Seven particles with a Coulomb-plus-linear potential in two dimensions: the lowest level of each permutation symmetry

Seven particles of equal mass move in the two-dimensional continuum at zero total momentum, with H = Σpᵢ²/2m + Σv(rᵢⱼ) over 21 pairs and v(r) = r − 2/r. Units are ħ = m = 1. Functions of their positions are sorted by Young diagrams, from the symmetric [7] to the antisymmetric [1,1,1,1,1,1,1]. Bound the bottom E of the spectrum for each diagram. Which orderings follow?

Bounds are rounded outwards (lower ones down, upper ones up). Gaps come from the printed numbers.

Pairs. At zero total momentum H is the sum over pairs of ap² + v with a = 2/7 (Hall–Post), so an even pair is above that operator's lowest even level, and an odd pair above its lowest odd one. These are at least −13.86 and −0.80. On average, even pairs outnumber odd ones by the diagram's content, Σ(column − row).
Stars. H is also half the sum, over each choice of a central particle, of the others moving independently around it in ap² + v with a = 1/6 (Lévy-Leblond). They must fill its levels as if each column of the diagram were one kind of fermion. Let Fₙ be the sum of the lowest n states; labels such as 1p count the levels within a partial wave. A column of length n then contributes [(7 − n)Fₙ + nFₙ₋₁]/2. The lowest states are at or above −23.92 (1s), −2.20 (1p ×2), −2.11 (2s) and 0.06 (1d ×2).
diagram | content | even, odd pairs | pairs: E ≥
[7] | 21 | 21, 0 | −291.1
[6,1] | 14 | 17.5, 3.5 | −245.4
[5,2] | 9 | 15, 6 | −212.7
[5,1,1] | 7 | 14, 7 | −199.7
[4,3] | 6 | 13.5, 7.5 | −193.2
[4,2,1] | 3 | 12, 9 | −173.6
[4,1,1,1] | 0 | 10.5, 10.5 | −154.0
[3,3,1] | 1 | 11, 10 | −160.5
[3,2,2] | −1 | 10, 11 | −147.4
[3,2,1,1] | −3 | 9, 12 | −134.4
[3,1,1,1,1] | −7 | 7, 14 | −108.3
[2,2,2,1] | −6 | 7.5, 13.5 | −114.8
[2,2,1,1,1] | −9 | 6, 15 | −95.2
[2,1,1,1,1,1] | −14 | 3.5, 17.5 | −62.6
[1,1,1,1,1,1,1] | −21 | 0, 21 | −16.8
Stars beat pairs for none of these; for [1,1,1,1,1,1,1] they give 3.5 F₆ ≥ −106.1.

Upper bounds come from one determinant for each column, a product that has exactly that symmetry because the columns fill nested sets of oscillator orbitals, the lowest being exp(−r²/2s), filled in the order x, y, xx, xy, …. With Q quanta, their internal kinetic energy is (Q + 6)/2s, and their potential energy is a sum of Talmi integrals Iₖ, the means of v in the densities r²ᵏ exp(−r²/2s). As v is concave in r², any tangent α + λr² lies above it, and that solvable problem bounds E from the same side (envelope theory). The gap to the best lower bound is relative to the trial state's kinetic energy.
diagram | Q | ⟨V⟩ | s | E ≤ | envelope: E ≤ | gap
[7] | 0 | 21I₀ | 0.0128 | −227.9 | −67.6 | 27%
[6,1] | 1 | (35/2)I₀ + (7/2)I₁ | 0.0205 | −162.1 | −46.1 | 49%
[5,2] | 2 | (59/4)I₀ + (11/2)I₁ + (3/4)I₂ | 0.0309 | −118.7 | −31.2 | 73%
[5,1,1] | 2 | 14I₀ + 7I₁ | 0.0318 | −114.7 | −31.2 | 68%
[4,3] | 3 | (51/4)I₀ + 6I₁ + (9/4)I₂ | 0.0438 | −89.1 | −20.1 | 101%
[4,2,1] | 3 | (23/2)I₀ + (17/2)I₁ + I₂ | 0.0461 | −83.6 | −20.1 | 92%
[4,1,1,1] | 4 | (81/8)I₀ + 10I₁ − (11/8)I₂ + (9/4)I₃ | 0.061 | −64.9 | −11.5 | 109%
[3,3,1] | 4 | (39/4)I₀ + (17/2)I₁ + (11/4)I₂ | 0.0629 | −62.0 | −11.5 | 124%
[3,2,2] | 4 | 9I₀ + 10I₁ + 2I₂ | 0.065 | −59.2 | −11.5 | 115%
[3,2,1,1] | 5 | (131/16)I₀ + (181/16)I₁ − (27/16)I₂ + (51/16)I₃ | 0.0814 | −46.8 | −4.3 | 130%
[3,1,1,1,1] | 6 | (25/4)I₀ + (107/8)I₁ − (7/2)I₂ + (39/8)I₃ | 0.105 | −32.2 | 1.7 | 133%
[2,2,2,1] | 6 | 6I₀ + (99/8)I₁ − (3/4)I₂ + (27/8)I₃ | 0.107 | −30.7 | 1.7 | 150%
[2,2,1,1,1] | 7 | (79/16)I₀ + (221/16)I₁ − (63/16)I₂ + (99/16)I₃ | 0.13 | −21.1 | 7.0 | 148%
[2,1,1,1,1,1] | 8 | 3I₀ + 17I₁ − 8I₂ + 9I₃ | 0.16 | −10.5 | 11.7 | 119%
[1,1,1,1,1,1,1] | 11 | (173/8)I₁ − (39/2)I₂ + (207/8)I₃ − (53/4)I₄ + (25/4)I₅ | 0.238 | 9.4 | 23.5 | 73%

What follows. The bounds order 43 of the 105 pairs of diagrams, through chains of these steps: [7] is below [5,2], [5,1,1], [4,3], [4,2,1], [4,1,1,1], [3,3,1], [3,2,2] and [3,2,1,1]; [6,1] is below [4,1,1,1], [3,3,1], [3,2,2], [3,2,1,1], [3,1,1,1,1], [2,2,2,1] and [2,2,1,1,1]; [5,2] is below [3,1,1,1,1], [2,2,2,1], [2,2,1,1,1] and [2,1,1,1,1,1]; [5,1,1] is below [3,1,1,1,1], [2,2,1,1,1] and [2,1,1,1,1,1]; [4,3], [4,2,1] and [4,1,1,1] are below [2,1,1,1,1,1] and [1,1,1,1,1,1,1]; [3,3,1], [3,2,2], [3,2,1,1], [3,1,1,1,1], [2,2,2,1] and [2,2,1,1,1] are below [1,1,1,1,1,1,1].